Two-dimensional H in a trap and in an electric field of 0.6, odd in x: finding a lower bound with a short, complete proof

An electron moves in the xz plane at distance r from a nucleus of charge 1 fixed at the origin. A harmonic trap of frequency 0.8 is centred on the origin. An electric field of 0.6 is parallel to z. E is the lowest level that is odd in x. In atomic units
  H = −∇²/2 + V, with V = −1/r + 3z/5 + 8r²/25.
A large variational calculation gives a computed E, which guides the searches but is not used in the proofs. The task is to prove a lower bound without a basis set, and to find an upper bound.

The configurations are |z| ≤ r. The lowest state is unique and has no nodes beyond those that its symmetry forces, so it is χ times a function of r and z, where χ = x. As ∇²χ = 0, ∇²(χf) = χΔf, where Δf = ∇²f + 2∇χ·∇f/χ. Then
  |∇r|² = 1, |∇z|² = 1, ∇r·∇z = z/r, Δr = 3/r, Δz = 0.

The local energy of φ = χ exp(−S) is
  W = Hφ/φ = V + ΔS/2 − |∇S|²/2.
For any state ψ of this form, integration by parts gives ⟨ψ|H − W|ψ⟩ = ∫|∇ψ − ψ∇φ/φ|²/2 ≥ 0, so E ≥ inf W (Barta's inequality). Here S must be finite inside the region. It may have cusps, but no kink across a line, which would add a delta function to W. To be checked by hand, the proof must be short, so allow at most 25 terms in the numerator of W minus a constant, as one fraction in r and z. Limits are for ε → 0⁺. Proved bounds are rounded outwards.

A beam search adds simple terms to S one at a time, within that limit, with constants sized from the variational calculation. At each step it keeps up to three forms of S, judged by their gap to the computed E and the length of the numerator, and in all it tries about 160. The steps below retrace the start of the winning form, and show in hindsight that all but the last fall short of the final bound. Each new term is compared with others that are picked afterwards, from those that do clearly worse, or from the best few of those that are too long for the search.

Start with S = αr + βz, for which
  W = (3α − 2)/(2r) − α²/2 − β²/2 − αβz/r + 3z/5 + 8r²/25.
A search over simple configurations finds a few that bound inf W from above.
  At r = 1.5, z = −1.5 (along −z), W is W₁ = −α²/2 + αβ − β²/2 + α − 127/150.
  At r = 1, z = 0 (at 90° to +z), W is W₂ = −α²/2 − β²/2 + 3α/2 − 17/25.
So inf W ≤ W₁/2 + W₂/2 = −α²/2 + αβ/2 − β²/2 + 5α/4 − 229/300 = 167/600 − (4α − 2β − 5)²/32 − (6β − 5)²/96. Whatever the coefficients, that is at most 0.28.

Some candidates for a term γf, with all the coefficients optimized (computed):
  f | terms in the numerator | best γ | inf W
  ln(2 + z²) | 15 | −0.071 | 0.22
  z/(1 + r) | 17 | no gain (meaning under about 1% of what is left to gain)
  r² − z² | 8 | 0.22 | 0.25
  z/(1 + r)² | 22 | −0.24 | 0.17
  z³/(2 + r)² | 34 | 0.16 | 0.18
Another candidate within the limit, r², does better at this step. But the winning form has f = r² − z², for which Δf = 6, so that S = αr + βz + γ(r² − z²) and
  W = (3α − 2)/(2r) + 3γ + 3z/5 + 8r²/25 − (α + 2γr)²/2 − (β − 2γz)²/2 − z(α + 2γr)(β − 2γz)/r.
A search over simple configurations finds one that bounds inf W from above.
  At r = 1.5, z = −0.5 (at 109° to +z), W is W₁ = −α²/2 + αβ/3 − 8αγ/3 − β²/2 − 4γ² + α + 3γ − 37/150.
So inf W ≤ W₁ = 379/1200 − (3α − β + 8γ − 3)²/18 − (8β + 8γ − 3)²/144. Whatever the coefficients, that is at most 0.32.

Some candidates for a term δf, with all the coefficients optimized (computed):
  f | terms in the numerator | best δ | inf W
  z³/(2 + r) | 34 | −0.31 | 0.36
  z³/r² | 16 | −0.063 | 0.29
  ln(2 + z²) | 20 | 0.48 | 0.35
  ln(3 + r) | 14 | −6.9 | 0.42
  z² | 8 | 0.26 | 0.48
The winning form has f = z², for which Δf = 2, so that S = αr + βz + γ(r² − z²) + δz² and
  W = (3α − 2)/(2r) + 3γ + δ + 3z/5 + 8r²/25 − (α + 2γr)²/2 − (β − 2γz + 2δz)²/2 − z(α + 2γr)(β − 2γz + 2δz)/r.
A search over simple configurations finds a few that bound inf W from above.
  At r = ε, z = −ε (at the origin, along −z), εW tends to C₁ = 3α/2 − 1, which must not be negative.
  At r = 1.75, z = −1.25 (at 136° to +z), W is W₁ = −α²/2 + 5αβ/7 − 12αγ/7 − 25αδ/14 − β²/2 + 5βδ/2 − 3γ² − 25δ²/8 + 6α/7 + 3γ + δ − 239/700.
  At r = 0.5, z = 0.5 (along +z), W is W₂ = −α²/2 − αβ − αδ − β²/2 − βδ − δ²/2 + 3α + 3γ + δ − 81/50.
  At r = 1.5, z = −0.5 (at 109° to +z), W is W₃ = −α²/2 + αβ/3 − 8αγ/3 − αδ/3 − β²/2 + βδ − 4γ² − δ²/2 + α + 3γ + δ − 37/150.
So inf W ≤ 7W₁/16 + 3W₂/16 + 3W₃/8 + C₁/13 = −α²/2 + αβ/4 − 7αγ/4 − 35αδ/32 − β²/2 + 41βδ/32 − 45γ²/16 − 211δ²/128 + 297α/208 + 3γ + δ − 12949/20800, which is concave. Whatever the coefficients, that is at most 0.492.

Some candidates for a term ηf, with all the coefficients optimized (computed):
  f | terms in the numerator | best η | inf W
  z²/(1 + r) | 26 | −0.12 | 0.498
  z³/r² | 16 | −0.012 | 0.494
  ln(1 + z²) | 20 | −0.027 | 0.489
  ln(2 + r + z) | 20 | −0.24 | 0.496
  rz | 10 | 0.047 | 0.505
Another candidate within the limit, z/(1 + r), does better at this step. But the winning form has f = rz, for which Δf = 5z/r, so that S = αr + βz + γ(r² − z²) + δz² + ηrz.
The winning form has one more term, ln(2 + r²), which raises inf W to about 0.533 (computed). But no short proof is found beyond this step, so stop here.
This step's optimum has α ≈ 0.667, β ≈ 0.518, γ ≈ 0.300, δ ≈ 0.288 and η ≈ 0.0470. To leave room to round the coefficients, aim for E ≥ 0.5. No short proof of that is found, so settle for E ≥ 0.493. The best bound proved along the way is E ≥ 0.53, with S = 29r/40 + 19z/40 + 17(r² − z²)/50 + 63z²/200 + 11rz/200 − 13 ln(2 + r²)/50, but its proof is not short enough to check by hand.

Round the coefficients to fractions one at a time, optimizing the rest again. Repeat with larger denominators, and keep the shortest proof found. With S = 167r/250 + 129z/250 + 3(r² − z²)/10 + 29z²/100 + 6rz/125,
  ∂S/∂r = 167/250 + 3r/5 + 6z/125
  ∂S/∂z = 129/250 + 6r/125 − z/50
  ΔS = 501/(250r) + 119/50 + 6z/(25r)
Multiply W − 0.493 by D = 125000r, which is positive, one part at a time:
  D(V − 0.493) = −125000 − 61625r + 75000rz + 40000r³
  DΔS/2 = 125250 + 148750r + 15000z
  D|∇S|²/2 = r(167 + 150r + 12z)² + 2z(129 + 12r − 5z)(167 + 150r + 12z) + r(129 + 12r − 5z)²
    = 44530r + 43086z + 53196r² + 45426rz + 1426z² + 22644r³ + 7080r²z − 1043rz² − 120z³
  N = D(W − 0.493) = 250 + 42595r − 28086z − 53196r² + 29574rz − 1426z² + 17356r³ − 7080r²z + 1043rz² + 120z³
W is lowest near r = 1.7, z = −1.7, so try simple squares, including some that are small there, along with factors that can't be negative in any configuration, and choose among them by linear programming:
  N = 2509(5 − 3r)²(r − z)/2 + 617(9 − 8r)²(r + z)/8 + 392(1 + z)²(r − z) + 1451(2 − r)²(r − z)/2 + 321(1 − z)²(r + z) + 2(2 − r)²(31 + 202r) + (19 + 8r + 1528z²)(r + z)/8 + 2 + 139rz²
In the final forms, every term is a product of squares and of factors that are nonnegative in the allowed ranges, so W ≥ 0.493 everywhere, and E ≥ 0.493.

For an upper bound, try ψ = χP exp(−S), with S = αr and P a polynomial. With the parameters optimized (computed), a constant polynomial gives 0.8338. Add up to three more terms, one at a time, for as long as each closes at least 5% of the gap to the computed E and leaves the working short.
For the first of them, eight candidates are tried. The best, and a few of those that do clearly worse, would give:
  r³: 0.7737
  r²z: 0.7965
  z: 0.6860
  z²: 0.8259
Keep z.
The other seven are tried for the next term, and are listed in the same way:
  z²: 0.6783
  r²z: 0.6726
  r: 0.6379
Keep r.
The other six are tried for the next term, and are listed in the same way:
  r²: 0.6061
  rz: 0.6035
  z²: 0.6338
  rz²: 0.6378
Keep rz.

Take S = 13r/6 and P = 1 − z + 7r − 3rz. By the variational principle E ≤ ⟨WP² + |∇P|²/2⟩/⟨P²⟩, where ⟨X⟩ is the mean of X with weight |χ|² exp(−2S). Here
  W = V + ΔS/2 − |∇S|²/2 = 9/(4r) − 169/72 + 3z/5 + 8r²/25
  P² = 1 + 14r − 2z + 49r² − 20rz + z² − 42r²z + 6rz² + 9r²z²
  |∇P|²/2 = 25 − 7z/r + 3r + 3z²/r − 42z + 9r²/2 + 27z²/2
Averaged over directions with weight |χ|², z → 0, z² → r²/4 and z³ → 0. The radial integral has the weight r³, with r from 0 to ∞. Every integrand is then a polynomial times an exponential, and ∫rⁿ exp(−kr) = n!/kⁿ⁺¹.
With the exact means, ⟨P²⟩ ≈ 73.951 and ⟨WP² + |∇P|²/2⟩ ≈ 44.797, which proves E ≤ 0.6058.

Together, 0.493 ≤ E ≤ 0.6058, a window of 0.1128.